Weighted cluster bounds for the Hubbard model on the checkerboard lattice at n = 1

Spin-½ electrons move on an infinite two-dimensional lattice with sites A and B in each cell. Each cell's bonds, with the far end's cell offset in brackets, are of two types:
  α (sides): A–B, A–B(1,0), B–A(0,1), A–B(1,−1), with t = 1
  β (diagonals): A–A(1,0), B–B(0,1), with t = 0.25
Each site has six bonds.

  H = −Σ_bonds t T_ij + Σ_sites U d_i,

with T_ij = Σ_σ (c†_iσ c_jσ + h.c.), n_i = n_i↑ + n_i↓ and d_i = n_i↑ n_i↓. Here U = 4. There is n = 1 electron per site, and e is the ground-state energy per site. How well do clusters of 2 to 8 sites, and stars, bound e from below?

Bounds are rounded outwards (lower ones down, upper ones up), and levels are rounded down unless marked “about”; a tiny safety margin can shift even round values. Unless stated otherwise, gaps and percentages come from the printed numbers.

Single bonds. Sharing each site's terms equally among its bonds writes H as a sum of two-site operators h.
  α, 4 per cell: h = −T_12 + (2/3)(d_1 + d_2). Its covalent and even ionic singlets form [[0, −2], [−2, 2/3]]. With N = 0 to 4 electrons the lowest levels are 0, −1, 1/3 − (1/3)√37 ≥ −1.6943, −1/3 and 4/3.
  β, 2 per cell: h = −0.25 T_12 + (2/3)(d_1 + d_2). Its covalent and even ionic singlets form [[0, −0.5], [−0.5, 2/3]]. The levels are 0, −0.25, 1/3 − (1/6)√13 ≥ −0.2676, 5/12 and 4/3.
The minima add, so e ≥ [4 × (−1.6943) + 2 × (−0.2676)]/2 = −3.6562.

Stars. Give each site its own terms, with μ = 2, and half of each of its bonds. Its neighbours then enter through a single orbital 2, with hopping ½√(Σt²).
  Σt² = 4 × 1² + 2 × 0.25², so h = −√1.03125 T_12 + 4 d_1 − 2 n_1, with lowest levels 0, −1 − 0.125√130 ≥ −2.4253, −1 − 0.25√82 ≥ −3.2639, −1 − 0.125√130 ≥ −2.4253 and 0 for N = 0 to 4.
So e ≥ [2 × (−3.2639) + 2 × 2]/2 = −1.2639.

Upper bounds come from trial states. Uncorrelated sites, filled at random so as to minimize just the on-site terms, have energy 0. A Hartree–Fock state (local spins up to 0.34, hardly any net spin) gives e ≤ −0.8023. Separate strips holding 7/9 of the bonds, in matrix-product states of bond dimension 50, give e ≤ −0.7415. A gap is the distance from a lower bound to −0.8023, relative to the energy 0.8023 gained over the uncorrelated sites.

Anderson's clusters. Averaging a ground state over the lattice's symmetries keeps its energy and gives equivalent terms equal means. All sites are equivalent. So if a cluster operator h has the same total coefficient, for each type of term, as one cell of H − μ Σ n_i, then 2e − 2μ = ⟨h⟩, which is at least the lowest level λ of h over all sectors of particle number and Sᶻ. Each bound has its own best μ, and a cluster's means refer to a mixture of the lowest states of h with the right density. The table gives the lower bound on e when each total is shared equally, and when the shares are optimized. Sites are named by position, so B10 is site B of cell (1,0).
row | sites | shape | bonds | largest sector | equal weights | optimized | gap | seconds
(a) | A01 B10 A11 | triangle | 2α 1β | 9 | −2.1098 | −2.0001 | 149% | <0.1
(b) | A01 B10 A11 B11 | complete graph | 4α 2β | 36 | −1.4143 | −1.4143 | 76% | <0.1
(c) | A01 B01 B10 A11 B11 | four triangles, one dangling site | 5α 2β | 100 | −1.5062 | −1.3307 | 66% | 0.2
(d) | A01 B01 A02 B10 A11 B11 | four triangles, 4-ring | 7α 2β | 400 | −1.3959 | −1.2807 | 60% | 0.4
(e) | A01 A02 B10 A11 B11 A12 | five triangles | 6α 3β | 400 | −1.4369 | −1.2345 | 54% | 0.5
(f) | A01 A02 B10 A11 B11 A12 B12 | eight triangles | 8α 4β | 1225 | −1.2945 | −1.1774 | 47% | 0.8
(g) | A01 B01 A02 B10 A11 B11 A12 B12 | eight triangles, 4-ring | 10α 4β | 4900 | −1.2800 | −1.1498 | 43% | 13
With equal weights (c) and (e) each lose to some smaller cluster. Optimized, (e) with 6 sites beats every equal-weight row.

Number the sites as listed, from 1. Row (a) has bonds α 12 23, β 13. Its optimized weights, at μ = 3, round to
  h = −4(T_12 + T_23)/2 − 0.5 T_13 + 8 d_2 − (n_1 + n_3)/2 − 5 n_2.
With 0, 1, 2, … electrons the lowest levels are about 0.00, −6.46, −10.000, −10.000, −10.000, −8.46, −4.00. The proved minimum gives e ≥ [−10.0001 + 3 × 2]/2 ≥ −2.0001.

Row (d) has bonds α 12 14 16 23 36 45 56, β 15 46. Its optimized weights, at μ = 2.9, round to
  h = −1.07(T_12 + T_36)/2 − 1.07(T_14 + T_56)/2 − 1.1 T_16 − 0.38 T_23 − 0.38 T_45 − 0.5(T_15 + T_46)/2 + 5.48(d_1 + d_6)/2 + 1.28(d_2 + d_3)/2 + 1.24(d_4 + d_5)/2 − 3.49(n_1 + n_6)/2 − 0.93(n_2 + n_3)/2 − 1.38(n_4 + n_5)/2.
The levels are about 0.00, −3.25, −5.83, −6.73, −7.52, −7.96, −8.361, −8.28, −8.16, −7.87, −7.49, −5.90, −3.60. The proved minimum gives e ≥ [−8.3615 + 2.9 × 2]/2 ≥ −1.2808. A separate certificate, not shown, has less rounded coefficients, and its own minimum over all particle numbers gives −1.2807.

Row (e) has bonds α 13 15 25 34 45 56, β 14 26 35. Its optimized weights, at μ = 2.47, round to
  h = −0.58(T_13 + T_34)/2 − 2(T_15 + T_45)/2 − 1.42(T_25 + T_56)/2 − 0.25 T_14 − 0.05 T_26 − 0.2 T_35 + 0.9(d_1 + d_4)/2 + 0.15(d_2 + d_6)/2 + 0.77 d_3 + 6.18 d_5 − 0.79(n_1 + n_4)/2 − 0.16(n_2 + n_6)/2 − 0.65 n_3 − 3.34 n_5.
The levels are about 0.00, −4.19, −6.29, −6.93, −7.35, −7.406, −7.410, −7.408, −7.371, −7.13, −6.84, −5.52, −1.88. The proved minimum gives e ≥ [−7.4097 + 2.47 × 2]/2 ≥ −1.2349. A separate certificate with less rounded coefficients gives −1.2345.

Row (f) has bonds α 13 15 25 27 34 45 56 67, β 14 26 35 57. In its certificate, at μ = 2.35, h is the sum over rows of the coefficient times the average of the operators.
operators | equal share | mean at equal shares (uncertified) | optimized coefficient, rounded
T_ij on α bonds, total −4:
  T_13, T_27, T_34, T_67 | 1/2 | 1.01 | −0.97
  T_15, T_25, T_45, T_56 | 1/2 | 0.77 | −3.03
T_ij on β bonds, total −0.5:
  T_14, T_26 | 1/2 | 0.02 | −0.3
  T_35, T_57 | 1/2 | 0.03 | −0.2
d_i, total 8:
  d_1, d_2, d_4, d_6 | 4/7 | 0.12 | 1.77
  d_3, d_7 | 2/7 | 0.12 | 0.61
  d_5 | 1/7 | 0.15 | 5.62
n_i, total −4.7:
  n_1, n_2, n_4, n_6 | 4/7 | 1.01 | −1.09
  n_3, n_7 | 2/7 | 0.99 | −0.59
  n_5 | 1/7 | 0.99 | −3.02
The levels are about 0.00, −3.74, −5.51, −6.19, −6.81, −7.00, −7.049, −7.055, −7.052, −6.86, −6.62, −6.32, −5.98, −4.70, −1.40. The proved minimum gives e ≥ [−7.0549 + 2.35 × 2]/2 ≥ −1.1775. A separate certificate with less rounded coefficients gives −1.1774. Equal weights let ⟨T_13⟩ exceed ⟨T_15⟩ by 0.24, and the optimum brings both to about 0.85.

Reweighting (f) gains 0.1171, or 24% of its gap at equal weights. By the unrounded bounds of separate runs, reweighting only T_ij gives 18% of that gain, only d_i gives 2% and only n_i gives under 1%. Reweighting all but T_ij gives 26%, all but d_i gives 21% and all but n_i gives 29%.

The gap 0.3751 of (f) splits among the terms of H by the difference of their uncertified means:
term | coefficient per site | mean in the bound | in the best trial state | part of the gap
T_ij on α bonds | −2 | 0.854 | 0.663 | 0.382
T_ij on β bonds | −0.25 | 0.050 | 0.045 | 0.001
d_i | 4 | 0.136 | 0.134 | −0.008

Result: −1.1498 ≤ e ≤ −0.8023, a gap of 43%. The lower bound comes from row (g), by a separate certificate that is not shown.